Partition function of an Ising spin glass on a prism over a 6-gon

Spins σ = ±1 on sites a to l have H = −ΣJσσ′ over 18 bonds.
J = 1: bc, bh, cd, de, dj, ef, fl, gh, jk, kl
J = −1: ab, af, ag, ci, ek, gl, hi, ij
Bound ln Z at kT = 1.

Bounds are rounded outwards (lower ones down, upper ones up), and the gaps between them come from the printed numbers.

As a trial state, keep only the tree ab, bc, bh, cd, ci, de, ef, gh, gl, ij, kl. Correlations multiply along it, with t = tanh(1) = 0.7616, so the other bonds' J⟨σσ⟩ are: af via bcde, t⁵; ag via bh, t³; dj via ci, t³; ek via dcbhgl, t⁷; fl via edcbhg, −t⁷; hi via bc, t³; jk via icbhgl, −t⁷. Gibbs–Bogoliubov adds (3t³ + t⁵ − t⁷)/T to 12 ln 2 + 11 ln cosh(1), so ln Z ≥ 14.522. Retuning the tree's correlations gives 15.611, with gl moving most, to −0.16.

If a random tree contains each bond with probability ρ, then H is the mean of tree models with couplings J/ρ, and convexity bounds ln Z from above. With the two trees
ag, bc, bh, ci, de, ek, fl, gh, gl, ij, kl
ab, af, bh, cd, dj, ef, fl, gh, hi, ij, jk
equally likely, ln Z ≤ 12 ln 2 + 7 ln cosh(2) + 4 ln cosh(1) ≤ 19.328. Over all 8,100 spanning trees, ρ is the effective resistance: 26/45 on ag, bh, ci, dj, ek, fl; 113/180 on ab, af, bc, cd, de, ef, gh, gl, hi, ij, jk, kl. That gives 19.106.

Any n sites can hold Σρ ≤ n − 1, and within that limit the best ρ evens out |J|/ρ. The densest part is the whole graph, with Σ|J| = 18 for eleven tree bonds. So ln Z ≤ 12 ln 2 + 11 ln cosh(18/11) ≤ 19.103, whatever the signs.

Splitting Z by the relative signs of some spins merges them into one, which feels the sum of their fields. Each line bounds one branch's ln Z with its own best ρ, after any constant ΣJσσ′/T among the merged spins.
a = l: field −b − 2g + k; 11 ln 2 + ln cosh(2) + 8 ln cosh(13/8) + ln cosh(1) ≤ 17.1426
a = −l: field −b − 2f − k; 11 ln 2 + ln cosh(2) + 8 ln cosh(13/8) + ln cosh(1) ≤ 17.1426
a = l = e: field −b + d + f − 2g; 10 ln 2 + ln cosh(2) + 6 ln cosh(5/3) + 2 ln cosh(1) ≤ 15.176
a = l = −e: field −b − d − f − 2g + 2k; 10 ln 2 + 2 ln cosh(2) + 6 ln cosh(11/6) + ln cosh(1) ≤ 17.008
a = −l = e: field −b + d − f − 2k; 10 ln 2 + ln cosh(2) + 6 ln cosh(5/3) + 2 ln cosh(1) ≤ 15.176
a = −l = −e: field −b − d − 3f; 10 ln 2 + ln cosh(3) + 6 ln cosh(3/2) + 2 ln cosh(1) ≤ 15.242
a = l = e = j: field −b + 2d + f − 2g − i + k; 9 ln 2 + 6 ln cosh(2) + 2 ln cosh(1) ≤ 15.056
a = l = e = −j: field −b + f − 2g + i − k; 9 ln 2 + ln cosh(2) + 4 ln cosh(7/4) + 3 ln cosh(1) ≤ 13.212
a = l = −e = j: field −b − f − 2g − i + 3k; 9 ln 2 + ln cosh(3) + ln cosh(2) + 4 ln cosh(7/4) + 2 ln cosh(1) ≤ 15.087
a = l = −e = −j: field −b − 2d − f − 2g + i + k; 9 ln 2 + 6 ln cosh(2) + 2 ln cosh(1) ≤ 15.056
a = −l = e = j: field −b + 2d − f − i − k; 9 ln 2 + ln cosh(2) + 4 ln cosh(7/4) + 3 ln cosh(1) ≤ 13.212
a = −l = e = −j: field −b − f + i − 3k; 9 ln 2 + ln cosh(3) + 4 ln cosh(3/2) + 3 ln cosh(1) ≤ 13.271
a = −l = −e = j: field −b − 3f − i + k; 9 ln 2 + ln cosh(3) + 4 ln cosh(3/2) + 3 ln cosh(1) ≤ 13.271
a = −l = −e = −j: field −b − 2d − 3f + i − k; 9 ln 2 + ln cosh(3) + ln cosh(2) + 4 ln cosh(7/4) + 2 ln cosh(1) ≤ 15.087
The table sums Z over these branches and those of further splits, giving each its own retuned tree for the lower bound. The spins are picked greedily for the upper bound, in an untimed search. Gaps are relative to ln Z − 12 ln 2, which by enumeration is 7.640.
spins merged | ln Z ≥ | ln Z ≤ | gap | time
al | 15.816 | 17.836 | 26% | 0.1 s
ale | 15.890 | 17.408 | 20% | 0.2 s
alej | 15.930 | 16.607 | 8.9% | 0.3 s
alejh | 15.954 | 16.032 | 1.0% | 0.2 s
alejhc | 15.957 | 15.958 | 0.013% | 0.06 s

Of six rings of 4 bonds, aflg, dekj and eflk are frustrated. Enumeration gives the levels −14 (×4), −12 (×14), −10 (×40), −8 (×132), … and ln Z = 15.958. Bethe's choice ρ = 1 gives 16.126, which the bounds already show to be too high. At other temperatures, without branching, ln Z is bounded as follows.
T | tree ≥ | exact | reweighted ≤
4 | 8.67 | 8.87 | 9.22
2 | 9.91 | 10.49 | 11.65
1/2 | 29.40 | 29.45 | 36.71
1/4 | 57.38 | 57.39 | 72.70